Is the CCSD density matrix that of any state? 1,2-dithiete (C₂H₂S₂) with S1–S2 at 2.8 Å, (10e, 10o)

The model geometry is planar C2v, with these bond lengths in Å: C1–C2 1.35; C1–S2, C2–S1 1.76; S1–S2 2.12; C1–H1, C2–H2 1.08. Angle: H1–C1–C2 132°. From there S1–S2 is set to 2.8 Å, with the other exactly given coordinates fixed. H is the Coulomb Hamiltonian of 10 electrons in the 10 natural orbitals of a ¹A₁ CASSCF/6-31G solution, with 18 inner orbitals (7 a₁, 2 a₂, 2 b₁, 7 b₂) kept full. This finite model is defined by its integrals in double precision, and its lower bounds say nothing about the continuum.

Orbitals (C2v labels; main atomic weights):
1 (a₁): σ(C1–C2); C 2p 54%, C 2s 37%
2 (a₁): σ(C–C, C–S); C 2p 54%, S 3p 45%
3 (b₂): σ(C–S); S 3p 58%, C 2p 29%
4 (b₁): π(C1–C2); C 2p 98%
5 (a₁): σ(S1–S2); S 3p 97%
6 (b₂): σ*(S1–S2); S 3p 98%
7 (a₂): π*(C1–C2); C 2p 93%
8 (a₁): σ*(C–S); S 3p 45%, C 2p 31%
9 (b₂): σ*(C–C, C–S); S 3p 34%, C 2s 29%, C 2p 28%
10 (b₂): σ*(C1–C2); C 2p 66%, C 2s 29%

The determinant Φ with occupations |2222200000⟩ lies at −871.7036 hartree. E is H's lowest singlet eigenvalue, in millihartree (mEh) from there, and −E will be called the correlation energy. Which positivity conditions do the CCSD moments break, and does that take the CCSD energy below E?

Energy bounds are rounded outwards (lower ones down, upper ones up), and the Hartree–Fock, MP2, CCSD and CCSD(T) energies towards E. The bounds' gaps, and the percentages that follow, come from the printed numbers.

⟨H⟩ is linear in the one- and two-electron density matrices (the moments), so its minimum under conditions that every state obeys is a lower bound, here certified in interval arithmetic. The minimizing moments are called the optimum. With annihilators a, occupations n = a†a and their total N, ⟨B†B⟩ ≥ 0 for any linear combination B of monomials aa (D), a†a† (Q) or a†a (G). For aaa (T1) or a†aa (T2), the three-electron terms cancel in ⟨B†B + BB†⟩ ≥ 0. The moments are spin-invariant, and obey the sum rules ⟨X(N − 10)⟩ = ⟨XS_z⟩ = 0 for X = 1 or a†a.

Full CI (5,048 ¹A₁ functions) gives a state Ψ with the leading weights |2222200000⟩ 0.775, |2222020000⟩ 0.143, |2220202000⟩ 0.024, |2112200110⟩ 0.0072, |2220022000⟩ 0.0052, |1221201001⟩ 0.0040. Ψ proves E ≤ −176.925 and is numerically exact, so a lower bound's gap to that is its own slack. MP2, CCSD (iterated from the CISD amplitudes) and CCSD(T) are floating-point values for the same H, on the restricted Hartree–Fock solution that Φ relaxes to. Its HOMO–LUMO gap is 0.32 hartree. In mEh from Φ, it lies at −0.351, MP2 at −129.867, CCSD at −175.183 and CCSD(T) at −176.014.

The CCSD moments are symmetrized matrix elements between its left (Λ) and right states. They obey the sum rules and give its energy, but since the two states differ, squares need not be positive. Like the optima, they are uncertified. In this selection, n with no arrow counts both spins, and S is an orbital's spin.
rounded mean of | Ψ | CCSD | DQG+T1+T2 | DQG
n₁ | 1.981 | 1.982 | 1.981 | 1.977
n₂ | 1.969 | 1.970 | 1.968 | 1.962
n₃ | 1.969 | 1.970 | 1.967 | 1.954
n₄ | 1.918 | 1.921 | 1.917 | 1.884
n₅ | 1.682 | 1.686 | 1.683 | 1.689
n₆ | 0.319 | 0.314 | 0.318 | 0.336
n₇ | 0.081 | 0.079 | 0.083 | 0.095
n₈ | 0.033 | 0.031 | 0.034 | 0.046
n₉ | 0.029 | 0.028 | 0.030 | 0.035
n₁₀ | 0.019 | 0.019 | 0.020 | 0.023
a†₆↑a†₆↓a₅↓a₅↑ | −0.360 | −0.359 | −0.358 | −0.347
a†₇↑a†₇↓a₄↓a₄↑ | −0.171 | −0.170 | −0.172 | −0.172
a†₈↑a†₈↓a₂↓a₂↑ | −0.060 | −0.059 | −0.061 | −0.070
S₄·S₇ | −0.009 | −0.008 | −0.008 | −0.008
S₈·S₉ | −0.007 | −0.007 | −0.007 | −0.010

An eigenvalue is the least value of a condition's mean square over B with coefficients of norm 1. For the CCSD moments:
condition | eigenvalue | its operator B
D | −0.00026 | 0.51 a₆↓a₆↑ + 0.49 a₇↓a₇↑ − 0.40 a₈↓a₈↑ − 0.32 a₉↓a₉↑ + 0.22 a₅↓a₅↑ + …
Q | −0.00024 | 0.55 a†₅↑a†₅↓ − 0.46 a†₃↑a†₃↓ + 0.42 a†₄↑a†₄↓ − 0.32 a†₂↑a†₂↓ + 0.25 a†₁↑a†₅↓ + …
G | −0.00054 | 0.42 a†₃↑a₈↑ + 0.42 a†₃↓a₈↓ + 0.37 a†₄↑a₇↑ + 0.37 a†₄↓a₇↓ + 0.30 a†₅↑a₆↑ + …
T1 | above −10⁻⁵ | –
T2 | −0.0038 | 0.50 n₆↑a₅↑ − 0.49 a†₅↓a₆↓a₆↑ + 0.49 n₆↓a₅↑ − 0.36 n₅↓a₅↑ + 0.12 n₇↓a₅↑ + …

CCSD violates D, for example on orbitals 4 [π(C1–C2)], 7 [π*(C1–C2)] and 9 [σ*(C–C, C–S)]. Take B₁ = a₄↓a₄↑, B₂ = a₇↓a₇↑ and B₃ = a₉↓a₉↑.
rounded mean of | Ψ | CCSD
B₁†B₁ = n₄↑n₄↓ | 0.95008 | 0.95158
B₂†B₂ = n₇↑n₇↓ | 0.03147 | 0.03048
B₃†B₃ = n₉↑n₉↓ | 0.00491 | 0.00466
B₁†B₂ = a†₄↑a†₄↓a₇↓a₇↑ | −0.17136 | −0.17013
B₁†B₃ = a†₄↑a†₄↓a₉↓a₉↑ | −0.01151 | −0.01102
B₂†B₃ = a†₇↑a†₇↓a₉↓a₉↑ | 0.00300 | 0.00290
For B = 2B₁ + 11B₂ − 2B₃, the last column gives ⟨B†B⟩ = 4×0.95158 + 121×0.03048 + 4×0.00466 − 44×0.17013 + 8×0.01102 − 44×0.00290 = −0.01212, against 0.04807 in Ψ.

CCSD violates Q, for example on orbitals 1 [σ(C1–C2)], 4 [π(C1–C2)] and 7 [π*(C1–C2)]. Take B₁ = a†₇↑a†₇↓, B₂ = a†₄↑a†₄↓ and B₃ = a†₁↑a†₁↓.
rounded mean of | Ψ | CCSD
B₁†B₁ = (1−n₇↑)(1−n₇↓) = 1 − n₇↑ − n₇↓ + n₇↑n₇↓ | 0.95024 | 0.95174
B₂†B₂ = (1−n₄↑)(1−n₄↓) = 1 − n₄↑ − n₄↓ + n₄↑n₄↓ | 0.03163 | 0.03064
B₃†B₃ = (1−n₁↑)(1−n₁↓) = 1 − n₁↑ − n₁↓ + n₁↑n₁↓ | 0.00295 | 0.00278
B₁†B₂ = a₇↓a₇↑a†₄↑a†₄↓ = a†₄↑a†₄↓a₇↓a₇↑ | −0.17136 | −0.17013
B₁†B₃ = a₇↓a₇↑a†₁↑a†₁↓ = a†₁↑a†₁↓a₇↓a₇↑ | −0.01183 | −0.01174
B₂†B₃ = a₄↓a₄↑a†₁↑a†₁↓ = a†₁↑a†₁↓a₄↓a₄↑ | 0.00309 | 0.00311
For B = 2B₁ + 11B₂ − 4B₃, the last column gives ⟨B†B⟩ = 4×0.95174 + 121×0.03064 + 16×0.00278 − 44×0.17013 + 16×0.01174 − 88×0.00311 = −0.01268, against 0.05291 in Ψ.

CCSD violates G, for example on orbitals 1 [σ(C1–C2)], 4 [π(C1–C2)], 5 [σ(S1–S2)], 6 [σ*(S1–S2)] and 7 [π*(C1–C2)]. Take B₁ = a†₆↑a₄↑, B₂ = a†₁↑a₇↑ and B₃ = a†₅↑a₇↑.
rounded mean of | Ψ | CCSD
B₁†B₁ = n₄↑(1−n₆↑) = n₄↑ − n₄↑n₆↑ | 0.807283 | 0.803730
B₂†B₂ = (1−n₁↑)n₇↑ = n₇↑ − n₁↑n₇↑ | 0.002035 | 0.001558
B₃†B₃ = (1−n₅↑)n₇↑ = n₇↑ − n₅↑n₇↑ | 0.007313 | 0.000449
B₁†B₂ = a†₄↑a₆↑a†₁↑a₇↑ = −a†₁↑a†₄↑a₇↑a₆↑ | −0.003601 | −0.003334
B₁†B₃ = a†₄↑a₆↑a†₅↑a₇↑ = a†₄↑a†₅↑a₇↑a₆↑ | −0.021221 | −0.018362
B₂†B₃ = −n₇↑a†₅↑a₁↑ | −0.000131 | −0.000184
For B = B₁ + 6B₂ + 39B₃, the last column gives ⟨B†B⟩ = 0.803730 + 36×0.001558 + 1521×0.000449 − 12×0.003334 − 78×0.018362 − 468×0.000184 = −0.015609, against 10.243858 in Ψ.

The lower bounds L are:
conditions | L | gap over −E | seconds
DQ | −2515.131 | 1322% | 0.5
DQG | −197.407 | 12% | 0.5
DQG+T1 | −185.861 | 5.1% | 2.0
DQG+T1+T2 | −177.989 | 0.60% | 15
Each comes with an identity ⟨H⟩ − L = a sum of squares, which holds for any moments that obey the sum rules. Split by condition, the certificates found give, in mEh:
certificate | moments | D | Q | G | T1 | T2 | rounding | ⟨H⟩ − L
DQ | Ψ | 1167.524 | 1170.682 | – | – | – | 0.000 | 2338.206
DQ | CCSD | 1168.786 | 1171.163 | – | – | – | −0.001 | 2339.948
DQG | Ψ | 2.417 | 1.642 | 16.422 | – | – | 0.001 | 20.482
DQG | CCSD | 2.366 | 1.571 | 18.288 | – | – | −0.001 | 22.224
DQG+T1 | Ψ | 0.408 | 0.235 | 4.279 | 4.012 | – | 0.002 | 8.936
DQG+T1 | CCSD | 0.268 | 0.203 | 6.281 | 3.927 | – | −0.001 | 10.678
DQG+T1+T2 | Ψ | 0.005 | 0.008 | 0.429 | 0.010 | 0.612 | 0.000 | 1.064
DQG+T1+T2 | CCSD | 0.004 | 0.002 | 1.361 | 0.007 | 1.432 | 0.000 | 2.806

CCSD is at least 1.742 mEh above E (about 0.98% of −E), although no state has its moments. CCSD(T) is at least 0.911 mEh above E (about 0.51% of −E). MP2 is at least 47.058 mEh above E (about 27% of −E).